Rabi model: second level of a sector

A doublet (σz = ±1, σ₊ = σ₋† = |↑⟩⟨↓|) couples to an untruncated oscillator a. In units of a's quantum,
H = a†a + σz + 1.5(a + a†)(σ₊ + σ₋).
Enclose the second-lowest eigenvalue E among the states that H connects to |0,↓⟩ (no quanta).

Bounds are rounded outwards (lower ones down, upper ones up). Gaps come from the printed numbers.

aσ₊ annihilates |0,↓⟩, and a†σ₊ and a†σ₋ alternately generate |0,↓⟩, |1,↑⟩, |2,↓⟩, |3,↑⟩, |4,↓⟩, …. In this chain d(n) = ⟨n|H|n⟩ and β(n) = ⟨n−1|H|n⟩², counting sites from 0.
|2j,↓⟩: d(2j) = 2j − 1, β(2j) = 2.25(2j).
|2j+1,↑⟩: d(2j+1) = (2j+1) + 1 = 2j + 2, β(2j+1) = 2.25(2j+1).
Thus d = −1, 2, 1, 4, 3, 6, 5, 8, … and β = 0, 2.25, 4.5, 6.75, 9, 11.25, 13.5, 15.75, ….

For any weight q > 0, a link can lower the energy by at most qψ(n)² + (β/q)ψ(n−1)², by a completed square. So H ≥ diag R, with R(n) = d(n) − q(n) − β(n+1)/q(n+1) and q(0) = 0. For the tail, q(2j) = 0.75(2j) and q(2j+1) = 0.9(2j+1) give
R(2j) = 2j − 1 − 0.75(2j) − 2.5 = 0.5j − 3.5,
R(2j+1) = 2j + 2 − 0.9(2j+1) − 3 = 0.2j − 1.9.
Beyond site 12, R(n) ≥ R(13) = −0.7 ≥ x = −1.528, so there the pivots of H − x, eliminated inwards by p(n) = d(n) − x − β(n+1)/p(n+1), are at least q(n). From q(13) = 11.7, rounding down:
p(12): 12.528 − 29.25/11.7 → 10.028
p(11): 13.528 − 27/10.028 → 10.835
p(10): 10.528 − 24.75/10.835 → 8.243
p(9): 11.528 − 22.5/8.243 → 8.798
p(8): 8.528 − 20.25/8.798 → 6.226
p(7): 9.528 − 18/6.226 → 6.636
p(6): 6.528 − 15.75/6.636 → 4.154
p(5): 7.528 − 13.5/4.154 → 4.278
p(4): 4.528 − 11.25/4.278 → 1.898
p(3): 5.528 − 9/1.898 → 0.786
p(2): 2.528 − 6.75/0.786 → −6.06
p(1): 3.528 + 4.5/6.06 → 4.27
p(0): 0.528 − 2.25/4.27 → 0.001
With one negative pivot, Sylvester's law of inertia allows at most one level below x, so E ≥ −1.528.

Cutting the chain after site 12 can only raise each level (Ritz). At x = −1.526, rounding up:
p(12): 12.526 → 12.526
p(11): 13.526 − 27/12.526 → 11.371
p(10): 10.526 − 24.75/11.371 → 8.35
p(9): 11.526 − 22.5/8.35 → 8.832
p(8): 8.526 − 20.25/8.832 → 6.234
p(7): 9.526 − 18/6.234 → 6.639
p(6): 6.526 − 15.75/6.639 → 4.154
p(5): 7.526 − 13.5/4.154 → 4.277
p(4): 4.526 − 11.25/4.277 → 1.896
p(3): 5.526 − 9/1.896 → 0.78
p(2): 2.526 − 6.75/0.78 → −6.127
p(1): 3.526 + 4.5/6.127 → 4.261
p(0): 0.526 − 2.25/4.261 → −0.002
Two are negative, so E < −1.526.

Likewise, with more digits and enough sites to converge, for levels 1 to 3:
level | uncoupled | lower | upper
1 | −1 | −2.3925 | −2.3924
2 | 1 | −1.5274 | −1.5273
3 | 2 | −0.6298 | −0.6297
Levels 1 and 2 stay at least 0.865 apart.

Levels 1 to 3 have the mean spacing D ≈ 0.881. Each row is a separate certificate, whose pivots keep more digits than the worked ones.
last site kept | lower (pivots) | upper (chain cut there) | gap/D | time
1 | −3.00 (tail) | 2.63 | 6.4 | 3 ms
3 | −2.50 (tail) | −0.77 | 2.0 | 3 ms
6 | −1.54 | −1.40 | 0.16 | 4 ms
9 | −1.5285 | −1.5204 | 0.0092 | 4 ms
13 | −1.527330 | −1.527300 | 3.4e-5 | 4 ms
17 | −1.527323926 | −1.527323902 | 2.7e-8 | 4 ms
(tail): set by the least R further out.

The uncertified eigenvector's largest weights are 44% on |0,↓⟩, 18% on |4,↓⟩ and 11% on |5,↑⟩, with ⟨a†a⟩ ≈ 2.47 and ⟨σz⟩ ≈ −0.455.